Weighted clusters for the mixed-spin (3/2, 1/2) Heisenberg model on the three-dimensional Lieb lattice

Spins 3/2 (A sites) and 1/2 (B sites) sit on the infinite three-dimensional Lieb lattice (a simple cubic lattice with an extra site on every bond). Its 3D cell has four sites (A, B1 to B3), and B1(0,1,0) is B1 shifted by (0,1,0) cells. Each cell's six bonds are equivalent, with J = 1: A–B1, A–B1(0,1,0), A–B2, A–B2(0,0,1), A–B3, A–B3(−1,0,0).
H = Σ J Sᵢ·Sⱼ counts each bond once, with ħ = 1. Bound the ground-state energy per site, e.

Bounds are rounded outwards (lower ones down, upper ones up), and a tiny safety margin can shift even round values. Unless stated otherwise, gaps and percentages come from the printed numbers.

Let c be the mean of ⟨S·S⟩ over the bonds. Then e = 1.5 c. Adding angular momenta shows 2c ≥ −2 on a two-arm star (B1, A, A(0,−1,0)). Multiplying by 0.75 gives e ≥ −1.5000.

Any state bounds e from above. These repeat a unit along the given cell vectors, perhaps with commuting or disjoint gates on top, so that interval arithmetic can evaluate them on the infinite lattice.
optimized unit | repeated by | e ≤
four unentangled spins | (1,0,0) (0,1,0) (0,0,1) | −1.125 + 10⁻⁶
four spins with 6 commuting gates exp(−iθSᶻSᶻ), one a bond, in local axes | (1,0,0) (0,1,0) (0,0,1) | −1.3272
one 12-site cluster | (1,1,−1) (1,0,1) (0,1,1) | −1.2674
one 12-site cluster joined by three 3-site gates | (1,0,0) (0,1,0) (0,0,3) | −1.3486

For Anderson's cluster bound, spread one cell's total coupling, 6 for c, over the matching terms in a cluster, to make an operator W. Averaged over its symmetry copies, ⟨W⟩ = 4e in the ground state, so e ≥ λ/4 for its lowest eigenvalue λ. The weights can be tuned, and other terms added with weights that cancel over equivalent places, since neither changes that average. These are six of 28 clusters tried with tuned weights, each the best trade-off of bound and simplicity in its size range, except IV, picked as a weaker contrast:
I, B1 with its two neighbours: B1, A, A(0,−1,0)
II, A with two of its six neighbours and two further sites: A, B1, B1(0,1,0), A(0,−1,0), A(0,1,0)
III, B1 with its two neighbours and four further sites: B1, A, A(0,−1,0), B1(0,1,0), B1(0,−1,0), A(0,1,0), A(0,−2,0)
IV, A with its six neighbours: A, B1, B2, B3, B1(0,1,0), B2(0,0,1), B3(−1,0,0)
V, A with its six neighbours and two further sites: A, B1, B1(0,1,0), A(0,−1,0), A(0,1,0), B2, B3, B2(0,0,1), B3(−1,0,0)
VI, B1 with its two neighbours and ten further sites: B1, A, A(0,−1,0), B1(0,1,0), B1(0,−1,0), B2, B3, B2(0,−1,0), B2(0,0,1), B3(−1,0,0), B3(0,−1,0), B2(0,−1,1), B3(−1,−1,0)

The table has certified lower bounds on e, with the number of free weights in brackets. The gap is from a row's best bound to the best trial state's energy, relative to that energy's magnitude, 1.3486.
cluster | sites | bonds | equal weights | tuned weights | added pair terms | added four-site terms | gap | seconds
I | 3 | 2 | −1.5001 | none free | none free | not run | 11% | <0.1
II | 5 | 4 | −1.4881 | −1.4874 (1) | none free | none free | 10% | <0.1
III | 7 | 6 | −1.4839 | −1.4820 (2) | −1.4763 (5) | −1.4760 (11) | 9.4% | 0.2
IV | 7 | 6 | −1.5001 | none free | none free | none free | 11% | <0.1
V | 9 | 8 | −1.5020 | −1.4659 (2) | −1.4536 (4) | −1.4532 (13) | 7.8% | 0.6
VI | 13 | 12 | −1.4808 | −1.4474 (2) | −1.4159 (5) | not run | 5.0% | 3
On VI, tuned weights close 25% of the gap from −1.4808 and added pair terms 24%. The 5 sites of II beat the 7 of IV by 0.0127.

Number the sites of VI from 1 to 13. Each row's terms share its weight evenly.
for | terms | equal weight | mean in a ground state of that W | tuned weight
c | 1–2, 1–3 | 1 | −0.833 | 2.9
c | 2–4, 3–5 | 1 | −1.018 | 0.6
c | 2–6, 2–7, 2–9, 2–10, 3–8, 3–11, 3–12, 3–13 | 4 | −1.018 | 2.5
Equal weights let c be −1.018 on 2–6 but −0.833 on the equivalent 1–2. Tuning gives these two terms the weights 0.31 and 1.5, and both means become −0.965 in a mixture of the tuned W's lowest states. For total Sᶻ = 1/2, 3/2, 5/2, 7/2, 9/2, W's lowest levels are −5.7894, −5.7894, −5.7894, −5.1142, −4.2680, and no other sector goes below the least of them. With these rounded weights, interval Cholesky factorization proves W ≥ −5.7895, so e ≥ −1.4474.

That optimum still tells apart operators that the lattice makes equivalent. Added terms equalize the sets (a) and (b) in turn.
set | added terms | mean just before its turn | weight
(a) | S·S on 1–6, 1–7, 1–8, 1–9, 1–10, 1–11, 1–12, 1–13 | 0.218 | −4.972
(a) | S·S on 4–6, 4–7, 4–9, 4–10, 5–8, 5–11, 5–12, 5–13 | 0.250 | 2.486
(a) | S·S on 6–7, 6–10, 7–9, 8–11, 8–13, 9–10, 11–12, 12–13 | 0.250 | 2.486
(b) | S·S on 1–4, 1–5 | 0.217 | −1.243
(b) | S·S on 6–9, 7–10, 8–12, 11–13 | 0.250 | 1.243
The three earlier weights are now 2.695, 0.661, 2.644. With this rounding, W ≥ −5.6635, so e ≥ −1.4159, a gain of 0.0315. With unrounded weights, the two steps bring 74% and 26% of the gain.

So −1.4159 ≤ e ≤ −1.3486, which is 0.2236 to 0.2909 below the unentangled state's −1.125. Quantum Monte Carlo on 864 sites at temperature 1/20 gives an uncertified −1.3694 ± 0.0002, 69% of the way from the lower bound to the upper.